Two-mode Dicke model of 2 qubits with a diamagnetic term

N = 2 qubits with Pauli matrices X, Y, Z couple to two untruncated modes through q = a + a†, q′ = b + b† and y = ΣXᵢ/√N. In units of a's quantum,
H = a†a + 2.25b†b + 0.5ΣZᵢ + 0.1q² + 0.25qy + 0.25q′y.
Enclose the ground energy E over all spin sectors, and ⟨q²⟩.

Bounds and percentage ranges are rounded outwards (lower ends down, upper ends up), and product states' energies are rounded up. Gaps and percentage errors come from the printed numbers.

With |A|² = A†A, a†a = |a − a†|²/4 + q²/4 − 1/2, so the commuting coordinates x = (q, q′, y) have the potential xᵀKx/4, with K = [1.4, 0, 0.5; 0, 2.25, 0.5; 0.5, 0.5, 0]. The qubits' splitting is Δ = 1. If their total spin were an oscillator (Holstein–Primakoff), the squared frequencies would be the eigenvalues of diag(1, 2.25, 1)(K + diag(0, 0, 1)), so z³ − 7.4625z² + 12.7375z − 5.034375 = 0 and z ≈ 0.573, 1.69, 5.20. The unrounded roots estimate E as (Σ√z − 4.25)/2 − 1 ≈ −0.95638. A product state with ⟨X⟩ = 0, and each mode in its best Gaussian state, gives E ≤ −0.90839. Ritz's method on 9963 permutation-symmetric states about it gives E ≤ −0.95407, a gain of C ≈ 0.0457.

From below, subtract |A|²/4 for one operator A on each mode and each qubit, as if the ground state were a Gaussian in x.
For a: A = (a − a†) + 1.16q − 0.01q′ + 0.238y. Its commutator leaves (1.16 − 1)/2 = 0.08.
For b: A = 1.5(b − b†) − 0.016q + 1.492q′ + 0.236y. Its commutator leaves (2.238 − 2.25)/2 = −0.006.
For a qubit: A = −icY + 1.039(X − y/√2) + (0.231q + 0.153q′ + 0.982y)/√2. Its own X has the weight 1.039 + (0.982 − 1.039)/2 = 1.0105, so c = 1/1.0105 ≈ 0.98961 makes the commutator supply 0.5Z. In the sum over the group, Σ(X − y/√N)² = N − y² and its cross terms cancel, so the group costs 2(c² + 1.039²)/4 ≤ 1.02943.
Let W's rows be the linear forms in x that end each A. What is left of K is
K + diag(0, 0, 1.039²) − WᵀW = [0.000783, 0.000129, 0.000854; 0.000129, 0.000427, 0.000022; 0.000854, 0.000022, 0.002857].
That is positive semidefinite, with the nonzero pivots 7.8e-4, 4.1e-4, 0.0019, so E ≥ 0.08 − 0.006 − 1.02943 = −0.95543.

With more digits, and with parts of W left out:
restriction | lower bound | gap/C | time
no x in the modes' A (adiabatic) | −2.626 | 37 | 10 ms
W diagonal | −1.439 | 11 | 10 ms
no q or q′ in the qubits' A | −0.984 | 0.65 | 10 ms
no y in the modes' A | −1.026 | 1.6 | 10 ms
no restriction | −0.95447 | 0.0088 | 10 ms
The oscillator estimate is too low by 4.1% to 5.1% of C.

Re-optimized squares give H + 0.05q² ≥ −0.91086 and H − 0.01q² ≥ −0.96363. Subtracting E ≤ −0.95407 and dividing shows 0.8642 ≤ ⟨q²⟩ ≤ 0.956 in the ground state, where a's vacuum has 1.

With one thing changed, and C taken afresh in each row:
change | product state's ⟨X⟩ | its energy | oscillator estimate | E | gap/C
mode–qubit couplings × 0.25 | 0 | −0.9083920 | −0.9111213 | [−0.9111161, −0.9111145] | 5.9e-4
× 0.5 | 0 | −0.908392 | −0.919498 | [−0.919405, −0.919385] | 0.0018
× 0.75 | 0 | −0.90839 | −0.93415 | [−0.93363, −0.93352] | 0.0044
× 1.5 | 0 | −0.9083 | −1.0375 | [−1.0210, −1.0181] | 0.026
× 2 | 0.505 | −0.919 | unstable | [−1.136, −1.122] | 0.069
each N × 4 | 0 | −3.90839 | −3.95638 | [−3.95587, −3.95573] | 0.0030
each N × 20 | 0 | −19.908392 | −19.956380 | [−19.956275, −19.956245] | 6.3e-4